Lower bounds from smaller clusters, for an exciton on a neutral donor with hole mass 1 and electron masses 3 and 2 in a plane

Four point charges move in a continuous plane, with H = Σ pᵢ²/2mᵢ + Σᵢ<ⱼ qᵢqⱼ/rᵢⱼ and ħ = 1. Particles 1 to 4 have charges +1, −1, −1, +1 and masses ∞, 3, 2, 1. E is the bottom of the spectrum. Labels such as 12 name groups of particles. Bound E by splitting H.

Bounds are rounded outwards (lower ones down, upper ones up). Gaps, and percentages of them, come from the printed numbers.

If H is split into pieces, E is at least the sum of their ground energies. An attraction −g/r with kinetic energy νk²/2, where the momentum k is conjugate to the separation, has the ground energy −2g²/ν. An isolated pair has ν = 1/mᵢ + 1/mⱼ:
attracting pairs | g | ν | energy alone
12 | 1 | 1/3 | −6
13 | 1 | 0.5 | −4
24 | 1 | 4/3 | −1.5
34 | 1 | 1.5 | −4/3

Drop the repulsions (14, 23) and divide each particle's kinetic energy equally among its attractions. Rounded down, the pairs get ν₁₂ = 1/6; ν₁₃ = 0.25; ν₂₄ = 2/3; ν₃₄ = 0.75, so E ≥ −2[1/(1/6) + 1/0.25 + 1/(2/3) + 1/0.75] ≥ −25.667. Better, particle 2 gives all to 12; 3 gives all to 13; 4 gives 0.5 to 24 and 0.5 to 34. Then ν₁₂ = 1/3; ν₁₃ = ν₂₄ = ν₃₄ = 0.5, and E ≥ −2[1/(1/3) + 3 × 1/0.5] = −18.000.

Any combination Σcₙpₙ with cⱼ − cᵢ = 1 (and c₁ = 0) is conjugate to the separation of i and j. A semidefinite program picks
k₁₂ = p₂ + 0.03p₃ + 0.22p₄, ν₁₂ = 0.315
k₁₃ = 0.01p₂ + p₃ + 0.22p₄, ν₁₃ = 0.441
k₂₄ = −0.14p₂ + 0.08p₃ + 0.86p₄, ν₂₄ = 0.731
k₃₄ = 0.03p₂ − 0.26p₃ + 0.74p₄, ν₃₄ = 0.766
To three decimals, Σνk² is 0.33p₂² + 0.498p₃² + 0.997p₄² − 0.001p₂·p₃ − 0.001p₂·p₄ + 0.004p₃·p₄, and twice the kinetic energy is 0.333p₂² + 0.5p₃² + p₄². Unrounded, the latter minus the former is positive semidefinite. So E ≥ −2[1/0.315 + 1/0.441 + 1/0.731 + 1/0.766] ≥ −16.232.

A triple can also keep part of a repulsion. Each takes a positive part of the kinetic form, which fixes its three ν (rounded here, with their shares of the isolated values; the rest of each is spent in triples that lack that pair). Its energy is at least inf (hφ)/φ for its Hamiltonian h and any φ > 0 (Barta). Here log φ is a polynomial of 255 terms in compactified distances, and Bernstein expansions verify the infimum. With optimized shares:
123: potential −0.64/r₁₂ − 0.82/r₁₃ + 0.9/r₂₃, with ν₁₂ = 0.2051 (62%), ν₁₃ = 0.3353 (67%), ν₂₃ = 0.4593 (55%). Its pair 13 alone would have −4.011, and the triple is above −4.0722.
124: potential −0.36/r₁₂ − 0.82/r₂₄ + 0.72/r₁₄, with ν₁₂ = 0.1271 (38%), ν₂₄ = 0.5978 (45%), ν₁₄ = 0.2541 (25%). Its pair 24 alone would have −2.250, and the triple is above −2.2833.
134: potential −0.18/r₁₃ − 0.62/r₃₄ + 0.28/r₁₄, with ν₁₃ = 0.1360 (27%), ν₃₄ = 0.7066 (47%), ν₁₄ = 0.2500 (25%). Its pair 34 alone would have −1.088, and the triple is above −1.1123.
234: potential −0.18/r₂₄ − 0.38/r₃₄ + 0.1/r₂₃, with ν₂₄ = 0.3767 (28%), ν₃₄ = 0.5282 (35%), ν₂₃ = 0.0219 (2.6%). Its pair 34 alone would have −0.5468, and the triple is above −0.7855, by a smaller φ of 71 terms.
So E ≥ −4.0722 − 2.2833 − 1.1123 − 0.7855 ≥ −8.254.

From above, 200 correlated Gaussians give E ≤ −7.464, in ball arithmetic. Relative to that energy:
pieces | E ≥ | gap | seconds
pairs, equal shares | −25.667 | 244% | –
pairs, tuned shares | −18.000 | 141% | –
pairs, mixed momenta | −16.232 | 117% | 0.03
triples | −8.254 | 11% | 200
Thus −8.254 ≤ E ≤ −7.464, from the row for triples. Triples close 91% of the gap that pairs leave.

The rest is uncertified. The triples' own trial energies add up to −8.075, so up to about 23% of their gap comes from bounding them, and the rest from the splitting. With the repulsions dropped, the best triples would give about −15.6. In the Gaussian state the repulsion is 1.75 (14) and 2.26 (23), or 46% of the pairs' gap of 8.768. Each triple's mean in that state exceeds its bound. The last column is the loss, relative to |E|, of the best splitting without that triple and its copies.
triple | mean | excess, over all copies | loss without it
123 | −3.8753 | 0.1969 | 34%
124 | −2.0441 | 0.2392 | 17%
134 | −0.9446 | 0.1677 | 5.0%
234 | −0.6006 | 0.1849 | 3.1%

The relaxations' optimal ⟨1/r⟩, beside the Gaussian state's:
pairs | coupling | pairs' optimum | triples' optimum | Gaussians
12 | −1 | 12.7 | 9.9 | 11.2
13 | −1 | 9.07 | 4.2 | 3.22
14 | +1 | dropped | 1.8 | 1.75
23 | +1 | dropped | 2.0 | 2.26
24 | −1 | 5.47 | 2.7 | 1.89
34 | −1 | 5.22 | 3.1 | 2.64